Stability against breakup of a biexciton with hole masses 5 and 1.5 and electron masses 5 and 1

Four point charges move in continuous three-dimensional space, with H = Σ pᵢ²/2mᵢ + Σᵢ<ⱼ qᵢqⱼ/rᵢⱼ and ħ = 1. Particles 1 to 4 have charges +1, −1, +1, −1 and masses 5, 5, 1.5, 1. E is the bottom of the spectrum, at zero total momentum. Labels such as 12 name groups of particles. Is there a bound state, and by how much?

All bounds are rounded outwards (lower ones down, upper ones up). Percentages come from the printed numbers and, except the first trial function's, are rounded down.

By the HVZ theorem the continuum starts at the lowest breakup into two fragments. A trial energy proves binding only against lower bounds on those. A fragment with no attraction counts as 0, and a pair with attraction −g/r and ν = 1/mᵢ + 1/mⱼ has −g²/(2ν). Triples are bounded below by a verified local energy (Barta) or by their pairs. Upper bounds come from Gaussians or from their own breakups. Rounded outwards:
12: g = 1, ν = 0.4, energy −1.25
14: g = 1, ν = 1.2, energy [−0.416667, −0.416666]
23: g = 1, ν = 13/15, energy [−0.576924, −0.576923]
34: g = 1, ν = 5/3, energy −0.3
123: [−1.251900, −1.250000], not shown to be below its pair 12
124: [−1.251710, −1.250000], not shown to be below its pair 12
134: [−0.417575, −0.416666], not shown to be below its pair 14
234: [−0.577745, −0.576923], not shown to be below its pair 23

The breakups are:
fragments | their charges | energy
12 + 34 | 0, 0 | −1.55
124 + 3 | −1, +1 | [−1.251710, −1.250000]
123 + 4 | +1, −1 | [−1.251900, −1.250000]
14 + 23 | 0, 0 | [−0.993591, −0.993589]
234 + 1 | −1, +1 | [−0.577745, −0.576923]
134 + 2 | +1, −1 | [−0.417575, −0.416666]
13 + 24 | +2, −2 | 0
The lowest is 12 + 34.

A first trial function is exp(−Σ aᵢⱼrᵢⱼ²), with a₁₂ = 1.8, a₁₄ = 0.0013, a₂₃ = 0.0025, a₃₄ = 0.10 and the rest zero. Its kinetic energy is (3/2)Σaν ≈ (3/2)(1.8 × 0.4 + 0.0013 × 1.2 + 0.0025 × 13/15 + 0.10 × 5/3) ≈ 1.336. Each ⟨1/r⟩ is √(8/(πΩ)), where Ω is the pair's resistance in a network of conductances aᵢⱼ: Ω₁₂ = 0.5553, Ω₁₃ = 264.6, Ω₁₄ = 267.7, Ω₂₃ = 264.4, Ω₂₄ = 267.5, Ω₃₄ = 9.915. The potential energy is −2.141 + 0.09810 − 0.09753 − 0.09814 + 0.09757 − 0.5068 ≈ −2.648. The total, about −1.312, is 15% short of −1.550000.

Sums of such Gaussians, with every aᵢⱼ locally optimized as a random search adds terms, under a growing cap on their widths, give in ball arithmetic the upper bounds U. Margins are relative, and rounded down.
Gaussians | U | margin below −1.550000 | seconds
1 | −1.3122 | −15.4% | 0.2
3 | −1.4995 | −3.26% | 0.4
8 | −1.5443 | −0.368% | 0.9
20 | −1.549235 | −0.0494% | 1.9
60 | −1.549864 | −0.00878% | 3.8
200 | −1.549938 | −0.00400% | 13

The best U stays 6.2×10⁻⁵ above the fragments' upper bound, with ⟨r₂₄⟩ = 97 in the last trial state. So no binding is found, though these bounds don't exclude it. A separate splitting of H into triples gives E ≥ −1.5921, so the binding energy is at most 0.0421.